An expectation value from energy bounds for a well between two plateaus

(a) A particle on the line has H = −d²/dx² + V with V = −(1/2) tanh⁴x + (1/4) tanh³x + 12 tanh²x (ħ²/2m = 1). E₀ is its lowest energy. Enclose ⟨tanh²x⟩₀, the average in the eigenstate of energy E₀.
(b) As in (a), with V = −(1/2) tanh⁴x + (1/4) tanh³x + 36 tanh²x.
(c) As in (a), with V = −(1/2) tanh⁴x + (1/4) tanh³x + 60 tanh²x.

Bounds are rounded outwards (lower ones down, upper ones up). Gaps and percentages come from the rounded numbers as printed.

(a) Put t = tanh x ∈ (−1, 1), so that t′ = 1 − t² and V = −t⁴/2 + t³/4 + 12t², which tends to 45/4 on the left and 47/4 on the right.

If H + λO ≥ e, then E₀ + λ⟨O⟩₀ ≥ e. With an upper bound on E₀, each sign of λ bounds ⟨O⟩₀ from one side. Here O = t². Take ψ = (1 − t)φ with φ = e^x·sech²x, so that ψ′/φ = 3t² − 3t. Averaging over the normalized φ², (n + 4)⟨tⁿ⁺¹⟩ = n⟨tⁿ⁻¹⟩ + 2⟨tⁿ⟩, so ⟨t⟩ = 1/2, ⟨t²⟩ = 2/5, ⟨t³⟩ = 3/10, ⟨t⁴⟩ = 9/35, ⟨t⁵⟩ = 3/14 and ⟨t⁶⟩ = 4/21. Then
  norm = ⟨t² − 2t + 1⟩ = 2/5 − 1 + 1 = 2/5
  kinetic = ⟨9t⁴ − 18t³ + 9t²⟩ = 81/35 − 27/5 + 18/5 = 18/35
  potential = ⟨−t⁶/2 + 5t⁵/4 + 11t⁴ − 95t³/4 + 12t²⟩ = −2/21 + 15/56 + 99/35 − 57/8 + 24/5 = 71/105
and E₀ ≤ (18/35 + 71/105)/(2/5) = 125/42 < 2.977.

For real W(x), integrating ‖ψ′ + Wψ‖² by parts gives H = A†A + U, with A = d/dx + W and U = V + W′ − W². As A†A ≥ 0, H ≥ inf U, and a number lies under U if the difference can be written with no negative term.

With λ = 1, V becomes −t⁴/2 + t³/4 + 13t². For W = 91t/30,
  W′ = 91/30 − 91t²/30 and W² = 8281t²/900
  U = −t⁴/2 + t³/4 + 689t²/900 + 91/30
  U − 91/30 = −t⁴/2 + t³/4 + 689t²/900 = t²(t + 1)(3/4 − t/2) + 7t²/450 ≥ 0
so H + O ≥ 91/30 > 3.033. Hence ⟨O⟩₀ ≥ (91/30 − 125/42) = 2/35 > 0.057.

With λ = −1, V becomes −t⁴/2 + t³/4 + 11t². For W = 41t/15,
  W′ = 41/15 − 41t²/15 and W² = 1681t²/225
  U = −t⁴/2 + t³/4 + 179t²/225 + 41/15
  U − 41/15 = −t⁴/2 + t³/4 + 179t²/225 = t²(t + 1)(3/4 − t/2) + 41t²/900 ≥ 0
so H − O ≥ 41/15 > 2.733. Hence ⟨O⟩₀ ≤ (41/15 − 125/42)/(−1) = 17/70 < 0.243.

So 0.057 ≤ ⟨tanh²x⟩₀ ≤ 0.243, a gap of 111% of the observable's standard deviation (0.167). Numerically (uncertified) ⟨tanh²x⟩₀ ≈ 0.1447. On the same scale the lower bound misses it by 53%, and the upper by 59%.

(b) Put t = tanh x ∈ (−1, 1), so that t′ = 1 − t² and V = −t⁴/2 + t³/4 + 36t², which tends to 141/4 on the left and 143/4 on the right.

Take ψ = φ = (sech x)^(11/2), so that ψ′/φ = −11t/2. Averaging over the normalized φ², (n + 11)⟨tⁿ⁺¹⟩ = n⟨tⁿ⁻¹⟩, so ⟨t²⟩ = 1/12, ⟨t³⟩ = 0 and ⟨t⁴⟩ = 1/56. Then
  kinetic = ⟨121t²/4⟩ = 121/48
  potential = ⟨−t⁴/2 + t³/4 + 36t²⟩ = −1/112 + 3 = 335/112
and E₀ ≤ 121/48 + 335/112 = 463/84 < 5.512.

With λ = 3, V becomes −t⁴/2 + t³/4 + 39t². For W = 57t/10,
  W′ = 57/10 − 57t²/10 and W² = 3249t²/100
  U = −t⁴/2 + t³/4 + 81t²/100 + 57/10
  U − 57/10 = −t⁴/2 + t³/4 + 81t²/100 = t²(t + 1)(3/4 − t/2) + 3t²/50 ≥ 0
so H + 3O ≥ 57/10 = 5.7. Hence ⟨O⟩₀ ≥ (57/10 − 463/84)/3 = 79/1260 > 0.062.

With λ = −3, V becomes −t⁴/2 + t³/4 + 33t². For W = 26t/5,
  W′ = 26/5 − 26t²/5 and W² = 676t²/25
  U = −t⁴/2 + t³/4 + 19t²/25 + 26/5
  U − 26/5 = −t⁴/2 + t³/4 + 19t²/25 = t²(t + 1)(3/4 − t/2) + t²/100 ≥ 0
so H − 3O ≥ 26/5 = 5.2. Hence ⟨O⟩₀ ≤ (26/5 − 463/84)/(−3) = 131/1260 < 0.104.

So 0.062 ≤ ⟨tanh²x⟩₀ ≤ 0.104, a gap of 40% of the observable's standard deviation (0.104). Numerically (uncertified) ⟨tanh²x⟩₀ ≈ 0.0833. On the same scale the lower bound misses it by 20%, and the upper by 20%.

(c) Put t = tanh x ∈ (−1, 1), so that t′ = 1 − t² and V = −t⁴/2 + t³/4 + 60t², which tends to 237/4 on the left and 239/4 on the right.

Take ψ = (1 + t/2)φ with φ = e^(−x/2) sech⁷x, so that ψ′/φ = −4t² − 29t/4. Averaging over the normalized φ², (n + 14)⟨tⁿ⁺¹⟩ = n⟨tⁿ⁻¹⟩ − ⟨tⁿ⟩, so ⟨t⟩ = −1/14, ⟨t²⟩ = 1/14, ⟨t³⟩ = −3/224, ⟨t⁴⟩ = 3/224, ⟨t⁵⟩ = −5/1344 and ⟨t⁶⟩ = 5/1344. Then
  norm = ⟨t²/4 + t + 1⟩ = 1/56 − 1/14 + 1 = 53/56
  kinetic = ⟨16t⁴ + 58t³ + 841t²/16⟩ = 3/14 − 87/112 + 841/224 = 715/224
  potential = ⟨−t⁶/8 − 7t⁵/16 + 59t⁴/4 + 241t³/4 + 60t²⟩ = −5/10752 + 5/3072 + 177/896 − 723/896 + 30/7 = 79081/21504
and E₀ ≤ (715/224 + 79081/21504)/(53/56) < 7.259. That decimal is used below.

With λ = 5, V becomes −t⁴/2 + t³/4 + 65t². For W = 301t/40,
  W′ = 301/40 − 301t²/40 and W² = 90601t²/1600
  U = −t⁴/2 + t³/4 + 1359t²/1600 + 301/40
  U − 301/40 = −t⁴/2 + t³/4 + 1359t²/1600 = t²(t + 1)(3/4 − t/2) + 159t²/1600 ≥ 0
so H + 5O ≥ 301/40 = 7.525. Hence ⟨O⟩₀ ≥ (301/40 − 7.259)/5 = 133/2500 = 0.0532.

With λ = −5, V becomes −t⁴/2 + t³/4 + 55t². For W = 55t/8,
  W′ = 55/8 − 55t²/8 and W² = 3025t²/64
  U = −t⁴/2 + t³/4 + 55t²/64 + 55/8
  U − 55/8 = −t⁴/2 + t³/4 + 55t²/64 = t²(t + 1)(3/4 − t/2) + 7t²/64 ≥ 0
so H − 5O ≥ 55/8 = 6.875. Hence ⟨O⟩₀ ≤ (55/8 − 7.259)/(−5) = 48/625 = 0.0768.

So 0.0532 ≤ ⟨tanh²x⟩₀ ≤ 0.0768, a gap of 28% of the observable's standard deviation (0.0831). Numerically (uncertified) ⟨tanh²x⟩₀ ≈ 0.06450. On the same scale the lower bound misses it by 14%, and the upper by 15%.